Weighted cluster bounds for the attractive Hubbard model on the CdSO₄ net at n = 1

Spin-½ electrons move on an infinite three-dimensional lattice with sites A and B in each cell. Each cell's bonds, with the far end's cell offset in brackets, are of two types:
  α: A–B, B–A(0,0,1)
  β: A–A(1,0,0), B–B(0,1,0)
Each site has four bonds.

  H = −Σ_bonds t T_ij + Σ_sites (U/2) q_i²,

with T_ij = Σ_σ (c†_iσ c_jσ + h.c.) and q_i = n_i − 1. Here t = 1 and U = −4. There is n = 1 electron per site, and e is the ground-state energy per site. How well do clusters of 2 to 8 sites, and stars, bound e from below?

Bounds are rounded outwards (lower ones down, upper ones up), and levels are rounded down unless marked “about”; a tiny safety margin can shift even round values. Unless stated otherwise, gaps and percentages come from the printed numbers.

Single bonds. Sharing each site's terms equally among its bonds writes H as a sum of two-site operators h.
  α, 2 per cell: h = −T_12 − 0.5(q_1² + q_2²). Its covalent and even ionic singlets form [[0, −2], [−2, −1]]. With N = 0 to 4 electrons the lowest levels are −1, −1.5, −0.5 − 0.5√17 ≥ −2.5616, −1.5 and −1.
  β, 2 per cell: the same h as α.
The minima add, so e ≥ [2 × (−2.5616) + 2 × (−2.5616)]/2 = −5.1232.

Stars. Give each site its own terms and half of each of its bonds. Its neighbours then enter through a single orbital 2, with hopping ½√(Σt²).
  Σt² = 4 × 1², so h = −T_12 − 2 q_1², with lowest levels −2, −1 − √2 ≥ −2.4143, −1 − √5 ≥ −3.2361, −1 − √2 ≥ −2.4143 and −2 for N = 0 to 4.
So e ≥ 2 × (−3.2361)/2 = −3.2361.

Upper bounds come from trial states. Uncorrelated sites, filled at random so as to minimize just the on-site terms, have energy −2. A BCS state (on-site pair amplitudes up to 0.31) gives e ≤ −2.8534. Separate rods holding 3/4 of the bonds, in matrix-product states of bond dimension 50, give e ≤ −2.6982. A gap is the distance from a lower bound to −2.8534, relative to the energy −2 + 2.8534 = 0.8534 gained over the uncorrelated sites.

Anderson's clusters. Averaging a ground state over the lattice's symmetries keeps its energy and gives equivalent terms equal means. All sites are equivalent. So if a cluster operator h has the same total coefficient, for each type of term, as one cell of H, then 2e = ⟨h⟩, which is at least the lowest level λ of h over all sectors of particle number and Sᶻ. Particle–hole symmetry makes a chemical potential unnecessary. A cluster's means refer to the lowest state of h, or to a mixture if there are several. The table gives the lower bound on e when each total is shared equally, and when the shares are optimized. Sites are named by position, so B100 is site B of cell (1,0,0).
row | sites | shape | bonds | largest sector | equal weights | optimized | gap | seconds
(a) | A000 B000 B010 | path | 1α 1β | 9 | −4.1026 | −4.0001 | 134% | <0.1
(b) | A000 B000 A010 B010 | path | 2α 1β | 36 | −4.0408 | −3.9618 | 130% | <0.1
(c) | A000 B000 A001 B010 | star | 2α 1β | 36 | −3.8972 | −3.6389 | 92% | <0.1
(d) | A001 B100 A101 B101 A201 | star | 2α 2β | 100 | −3.5079 | −3.2361 | 45% | 0.1
(e) | A000 B000 A001 A100 B100 A101 | 6-ring | 4α 2β | 400 | −3.8882 | −3.8700 | 119% | 0.2
(f) | A000 B000 A010 B010 A011 B020 | tree | 3α 2β | 400 | −3.6319 | −3.2361 | 45% | 0.6
(g) | A000 B000 A001 B010 A100 B100 A101 | 6-ring, one dangling site | 4α 3β | 1225 | −3.7279 | −3.6268 | 91% | 1
(h) | A000 B000 A001 A010 B010 A011 B020 | tree | 4α 2β | 1225 | −3.5932 | −3.2354 | 45% | 2
(i) | A000 B000 A010 B010 A100 B100 A110 B110 | 8-ring | 4α 4β | 4900 | −3.6421 | −3.6421 | 92% | 1
(j) | A011 B100 A110 B110 A111 B111 B120 A211 | tree | 3α 4β | 4900 | −3.4952 | −3.2087 | 42% | 5
With equal weights (e), (f), (g), (h) and (i) each lose to some smaller cluster. Optimized, (d) with 5 sites beats every equal-weight row. At equal size, optimized (f) beats (e), (h) beats (g) and (j) beats (i) despite having fewer bonds.

Number the sites as listed, from 1. Row (a) has bonds α 12, β 23. Its optimized weights round to
  h = −2 T_12 − 2 T_23 − 4 q_2².
With 0, 1, 2, … electrons the lowest levels are about −4.00, −5.46, −8.000, −8.000, −8.000, −5.46, −4.00. The proved minimum gives e ≥ −8.0001/2 ≥ −4.0001.

Row (c) has bonds α 12 23, β 24. Its optimized weights round to
  h = −2(T_12 + T_23)/2 − 2 T_24 − 3.42 q_2² − 0.58 q_4².
The levels are about −4.00, −5.02, −7.278, −7.278, −7.278, −7.278, −7.278, −5.02, −4.00. The proved minimum gives e ≥ −7.2778/2 = −3.6389.

Row (d) has bonds α 23 34, β 13 35. Its optimized weights round to
  h = −2(T_23 + T_34)/2 − 2(T_13 + T_35)/2 − 4 q_3².
The levels are about −4.00, −4.83, −6.472, −6.472, −6.472, −6.472, −6.472, −6.472, −6.472, −4.83, −4.00. The proved minimum gives e ≥ −6.4722/2 = −3.2361.

Row (j) has bonds α 34 45 56, β 15 24 47 58. In its certificate, h is the sum over rows of the coefficient times the average of the operators.
operators | equal share | mean at equal shares (uncertified) | optimized coefficient, rounded
T_ij on α bonds, total −2:
  T_34, T_56 | 2/3 | 1.28 | −0.96
  T_45 | 1/3 | 0.69 | −1.04
q_i², total −4:
  q_1², q_2², q_7², q_8² | 1/2 | 0.86 | 0
  q_3², q_6² | 1/4 | 0.75 | 0
  q_4², q_5² | 1/4 | 0.59 | −4
The terms that leave no choice add −2(T_15 + T_24 + T_47 + T_58)/4.
The levels are about −4.00, −4.50, −5.66, −5.99, −6.417, −6.417, −6.417, −6.417, −6.417, −6.417, −6.417, −6.417, −6.417, −5.99, −5.66, −4.50, −4.00. The proved minimum gives e ≥ −6.4174/2 = −3.2087. Equal weights let ⟨T_34⟩ exceed ⟨T_45⟩ by 0.59, and the optimum brings both to about 0.88.

Reweighting (j) gains 0.2865, or 45% of its gap at equal weights. By the unrounded bounds of separate runs, reweighting only q_i² gives 78% of that gain and only T_ij gives 13%.

The gap 0.3553 of (j) splits among the terms of H by the difference of their uncertified means:
term | coefficient per site | mean in the bound | in the best trial state | part of the gap
T_ij on α bonds | −1 | 0.88374 | 0.74820 | 0.1355
T_ij on β bonds | −1 | 0.91970 | 0.72706 | 0.1926
q_i² | −2 | 0.70263 | 0.68908 | 0.0271
These approximate parts add up to 0.3552.

Result: −3.2087 ≤ e ≤ −2.8534, a gap of 42%. The lower bound comes from row (j), as worked above.